Concavity between exact solutions for a quadratic-plus-sextic potential on the line

(a) A particle on the line has H = −d²/dx² + V with V = 9x⁶/4 − 29x²/2 (ħ²/2m = 1). E₀ is its lowest energy. Enclose E₀ using nearby potentials whose lowest states are known in closed form.
(b) A particle on the line has H = −d²/dx² + V with V = 9x⁶/4 − 35x²/2 (ħ²/2m = 1). E₀ is its lowest energy among odd states. The rest is as in (a).

Bounds, including those on roots, are rounded outwards (lower ones down, upper ones up). Gaps and percentages come from the rounded numbers as printed.

(a) The ground state has no node, so work among even states. By symmetry all formulas are written for x > 0.

Let λ be the coefficient of x² in V, here −29/2. The lowest level E(λ) is a minimum of linear functions, so it is concave. With φ = e^(−3x⁴/8),
  Hφ = [(λ + 9/2)x²]φ
  H(x²φ) = [(λ + 21/2)x⁴ − 2]φ
  H(x⁴φ) = [(λ + 33/2)x⁶ − 12x²]φ
  H(x⁶φ) = [(λ + 45/2)x⁸ − 30x⁴]φ
At λ = −6N − 9/2, H keeps polynomials of degree N in x², times φ. The N + 1 eigenfunctions so found have at most N nodes in x > 0, so they are the lowest.

N = 0, λ = −9/2: E = 0.

N = 1, λ = −21/2: the matrix [[0, −2], [−6, 0]] has the characteristic polynomial E² − 12, with lowest root −2√3, between −3.4642 and −3.4641.

N = 2, λ = −33/2: the matrix [[0, −2, 0], [−12, 0, −12], [0, −6, 0]] has the characteristic polynomial E(E² − 96), with lowest root −4√6, between −9.798 and −9.7979.

N = 3, λ = −45/2: the matrix [[0, −2, 0, 0], [−18, 0, −12, 0], [0, −12, 0, −30], [0, 0, −6, 0]] has the characteristic polynomial E⁴ − 360E² + 6480, with lowest root between −18.4662 and −18.4661.

The chord from N = 1 to 2 lies under the curve, so E₀ ≥ (1/3)(−3.4642) + (2/3)(−9.798) ≥ −7.6868. The chord from N = 3 to 2, continued, lies over it: E₀ ≤ (4/3)(−9.7979) − (1/3)(−18.4662) ≤ −6.9084. The chord from N = 0 to 1, continued, lies over it: E₀ ≤ (5/3)(−3.4641) ≤ −5.7735.

A rough trial state does no better. Take ψ = (1 + 12x²)φ with φ = e^(−3x²/2), so that ψ′/φ = 21x − 36x³. Averaging over the normalized φ², ⟨xⁿ⁺²⟩/⟨xⁿ⟩ = (n + 1)/6, so ⟨x²⟩ = 1/6, ⟨x⁴⟩ = 1/12, ⟨x⁶⟩ = 5/72, ⟨x⁸⟩ = 35/432 and ⟨x¹⁰⟩ = 35/288. Then
  norm = ⟨144x⁴ + 24x² + 1⟩ = 12 + 4 + 1 = 17
  kinetic = ⟨1296x⁶ − 1512x⁴ + 441x²⟩ = 90 − 126 + 147/2 = 75/2
  potential = ⟨324x¹⁰ + 54x⁸ − 8343x⁶/4 − 348x⁴ − 29x²/2⟩ = 315/8 + 35/8 − 4635/32 − 29 − 29/12 = −12721/96
and E₀ ≤ (75/2 − 12721/96)/17 = −9121/1632 < −5.5888.

So −7.6868 ≤ E₀ ≤ −6.9084, a gap of 11% of the zero-point energy (6.79). Numerically (uncertified) E₀ ≈ −7.38171. On the same scale the lower bound misses it by 4.5%, and the upper bounds −6.9084, −5.7735 and −5.5888 by 7.0%, 24% and 26%.

(b) Writing ψ = xf(|x|) makes f a radial function in 3 dimensions, with ∇²f = f″ + 2f′/x and weight x². Below, x stands for |x|.

Let λ be the coefficient of x² in V, here −35/2. With φ = e^(−3x⁴/8),
  Hφ = [(λ + 15/2)x²]φ
  H(x²φ) = [(λ + 27/2)x⁴ − 6]φ
  H(x⁴φ) = [(λ + 39/2)x⁶ − 20x²]φ
  H(x⁶φ) = [(λ + 51/2)x⁸ − 42x⁴]φ
At λ = −6N − 15/2, H keeps polynomials of degree N in x², times φ.

N = 0, λ = −15/2: E = 0.

N = 1, λ = −27/2: the matrix [[0, −6], [−6, 0]] has the characteristic polynomial (E − 6)(E + 6), with lowest root −6.

N = 2, λ = −39/2: the matrix [[0, −6, 0], [−12, 0, −20], [0, −6, 0]] has the characteristic polynomial E(E² − 192), with lowest root −8√3, between −13.8565 and −13.8564.

N = 3, λ = −51/2: the matrix [[0, −6, 0, 0], [−18, 0, −20, 0], [0, −12, 0, −42], [0, 0, −6, 0]] has the characteristic polynomial E⁴ − 600E² + 27216, with lowest root between −23.4642 and −23.4641.

The chord from N = 1 to 2 lies under the curve, so E₀ ≥ (1/3)(−6) + (2/3)(−13.8565) ≥ −11.2377. The chord from N = 3 to 2, continued, lies over it: E₀ ≤ (4/3)(−13.8564) − (1/3)(−23.4642) ≤ −10.6538. The chord from N = 0 to 1, continued, lies over it: E₀ ≤ (5/3)(−6) ≤ −10.

A rough trial state does no better. Take f = φ = x⁵ e^(−9x²/4), so that f′/φ = 5/x − 9x/2. Averaging over the normalized φ², ⟨xⁿ⁺²⟩/⟨xⁿ⟩ = (n + 13)/9, so ⟨1/x²⟩ = 9/11, ⟨x²⟩ = 13/9 and ⟨x⁶⟩ = 1105/243. Then
  kinetic = ⟨81x²/4 − 45 + 25/x²⟩ = 117/4 − 45 + 225/11 = 207/44
  potential = ⟨9x⁶/4 − 35x²/2⟩ = 1105/108 − 455/18 = −1625/108
and E₀ ≤ 207/44 − 1625/108 = −6143/594 < −10.3417.

So −11.2377 ≤ E₀ ≤ −10.6538, a gap of 7.5% of the height above the bottom of the well (7.75). Numerically (uncertified) E₀ ≈ −11.03283. On the same scale the lower bound misses it by 2.6%, and the upper bounds −10.6538, −10.0000 and −10.3417 by 4.9%, 13% and 8.9%.